Error bounds on the spin population of S5 in CH₂CHCHCHS

C₄H₅S is the planar all-trans zigzag CH₂–CH–CH–CH–S, numbered 1 to 5 in that order. Its chain bonds lie in the yz plane at ±30° to +y, with the even atoms towards +z, and all its angles are 120°. It has C1–C2 = 1.36, C2–C3 = 1.43, C3–C4 = 1.40, C4–S5 = 1.69 and C–H = 1.09 Å. Ĥ is the Coulomb Hamiltonian of 5 π electrons (40 more are frozen) in 5 orbitals: π₁² π₂² π₃¹ of Hartree–Fock (ROHF) in cc-pVDZ, and the 2 virtual π combinations closest to the STO-3G space. Its rounded integrals define a finite-basis problem, not the continuum one. Energies are in mEh, with totals counted from E(ROHF) = −551.860 Eh. The spin-averaged Fock levels are π₁ −471 (31% on C3), π₂ −368 (33% on C1), π₃ −161 (75% on S5), π₄ 193 (33% on C1) and π₅ 357 (35% on C2). Percentages are uncertified weights of orbitals on atoms and, below, of vectors in excitations i → a of the ROHF determinant (only the largest are listed).

ψ is the lowest of 75 ²A″ states (in Cs), and A is the spin population of S5, n↑ − n↓ on that atom for the largest S_z. Operators are projected on these states. Atomic orbitals are the valence STO-3G functions, projected on the active orbitals and Löwdin-orthogonalized. Enclose ⟨A⟩ in ψ from the means E, a and standard deviations σ, Δ of Ĥ, A in trial states φ: Ritz vectors in the Hartree–Fock determinant's Krylov spaces. A sharp floor under the second level may be used. Bounds are rounded outwards. Widths are taken from the printed bounds; other table entries, intermediate steps and diagnostics use unrounded values.

As an exception, ratios quoted in the text come from the printed numbers. Bounds on sin θ are rounded up, and the worst-case cos θ down.

The one-electron matrix of n↑ has the rounded eigenvalues 0 (×4), 1. Filling the unrounded ones from either end with 3 up spins and 2 down spins gives A₋ = −1 ≤ A ≤ A₊ = 1. The determinant's Δ² = 0.440² is 50% π₂ → π₃, 23% π₁ → π₃ and 19% π₃ → π₄, and its σ² = 186² is 28% π₁ π₂ → π₄ π₅, 17% π₂² → π₄² and 11% π₁² → π₄². The second ²A″ level (45% π₂ → π₃), rounded down, is β = 57. A verified Cholesky factorization of Ĥ − β plus a rank-one term proves that only ψ lies below it (this step needs the whole matrix, and is not timed below).

Write ψ = φ cos θ + χ sin θ, with χ ⊥ φ. Any admixture of levels above β adds to the spread of φ's energy, so (Temple, Eckart) tan θ ≤ σ/(β − E), which for Krylov 2 is 71.86/(57 + 46.9): at worst, sin θ = 0.5689 and cos θ = 0.8224. If B ⪰ 0 has mean b in φ, Cauchy–Schwarz gives ⟨B⟩ ≥ ⟨ψ|B|φ⟩²/b ≥ (b cos θ − Δ sin θ)²/b for a positive bracket (Weinhold). Here a = 0.766 and Δ = 0.4386. For B = A + 1 the bracket is 1.766×0.8224 − 0.4386×0.5689 = 1.203, so ⟨A⟩ ≥ −1 + 1.203²/1.766 ≈ −0.19. For B = 1 − A the bracket is 0.234×0.8224 − 0.4386×0.5689 = −0.057, which adds nothing to A₊.

The same steps for each trial state, with the milliseconds taken to find it, give:
φ | dimension | ms | E | σ | a | Δ | sin θ ≤ | lower | upper
ROHF | 1 | <0.1 | 0.0 | 186 | 0.753 | 0.440 | 0.957 | A₋ | A₊
Krylov 2 | 2 | 0.3 | −46.9 | 71.9 | 0.766 | 0.439 | 0.569 | −0.19 | A₊
Krylov 4 | 4 | 0.4 | −54.1 | 21.5 | 0.766 | 0.449 | 0.190 | 0.53 | 0.92
Krylov 6 | 6 | 0.6 | −55.0 | 9.54 | 0.741 | 0.472 | 0.0849 | 0.64 | 0.82
Krylov 8 | 8 | 0.8 | −55.2 | 4.95 | 0.717 | 0.488 | 0.0441 | 0.671 | 0.760
Krylov 12 | 12 | 1 | −55.3 | 0.351 | 0.7069 | 0.494 | 0.00313 | 0.7037 | 0.7100
Krylov 16 | 16 | 1 | −55.3 | 0.0354 | 0.70653 | 0.494 | 0.000315 | 0.70621 | 0.70685

The ROHF value, 0.752872, is first excluded by Krylov 12, and Krylov 16 proves that correlation in this space lowers ⟨A⟩ by 0.04602 to 0.04667. ⟨A⟩ is positive, as Krylov 4 is the first to prove. The width at Krylov 16 is 1.4% of 0.0464, the distance from ROHF's 0.7529 to the uncertified true 0.7065.

Diagonalization (uncertified) gives E₀ = −55.30 and ⟨A⟩ = 0.706506, and locates the slack. For some of the trial states, the table compares the bound on sin θ that an exact E₀ would allow with the true value, and then shows what the error χ is made of and how much it changes ⟨A⟩:
φ | E − E₀ | Eckart's √((E − E₀)/(β − E₀)) | true sin θ | χ | unsigned cosine of χ and (A − a)φ | linear term, sin 2θ ⟨χ, Aφ⟩ | ⟨A⟩ − a
Krylov 2 | 8.4 | 0.28 | 0.17 | 79% singles | 0.27 | −0.039 | −0.060
Krylov 4 | 1.2 | 0.11 | 0.085 | 88% singles | 0.69 | −0.053 | −0.059
Krylov 6 | 0.25 | 0.048 | 0.041 | 89% singles | 0.87 | −0.033 | −0.034
Krylov 8 | 0.048 | 0.021 | 0.015 | 90% singles | 0.74 | −0.011 | −0.011
Krylov 12 | 0.00022 | 0.0015 | 0.00086 | 80% singles | 0.44 | −0.00037 | −0.00037

At Krylov 4, the bound on sin θ is 2.2 times the truth: it allows for an error only 112 above E₀, while the root-mean-square excitation is 252.

With Krylov 16's sin θ ≤ 0.000315, the same quantity at some other places is bounded too:
place | range | ROHF | a | Δ | lower | upper
C1 | [−1, 1] | 0.0536 | 0.17832 | 0.565 | 0.17796 | 0.17868
C2 | [−1, 1] | 0.001 | −0.07608 | 0.401 | −0.07634 | −0.07583
C3 | [−1, 1] | 0.1659 | 0.31389 | 0.579 | 0.31352 | 0.31426
C4 | [−1, 1] | 0.0267 | −0.12266 | 0.344 | −0.12288 | −0.12244

This proves the order C4 < C2 < C1 < C3 < S5, whereas ROHF puts C4 above C2.

Varying C1–C2, with new orbitals, Krylov 16 gives:
C1–C2 | β − E | σ | sin θ ≤ | range | a | Δ | lower | upper
1.20 Å | 127 | 0.0128 | 0.000101 | [−1, 1] | 0.73905 | 0.472 | 0.73895 | 0.73915
1.36 Å | 112 | 0.0354 | 0.000315 | [−1, 1] | 0.70653 | 0.494 | 0.70621 | 0.70685
1.50 Å | 93 | 0.0596 | 0.000644 | [−1, 1] | 0.6496 | 0.526 | 0.6489 | 0.6503
1.60 Å | 79 | 0.0899 | 0.00114 | [−1, 1] | 0.5719 | 0.559 | 0.5706 | 0.5732

So ⟨A⟩ falls at each step from 1.20 Å to 1.60 Å.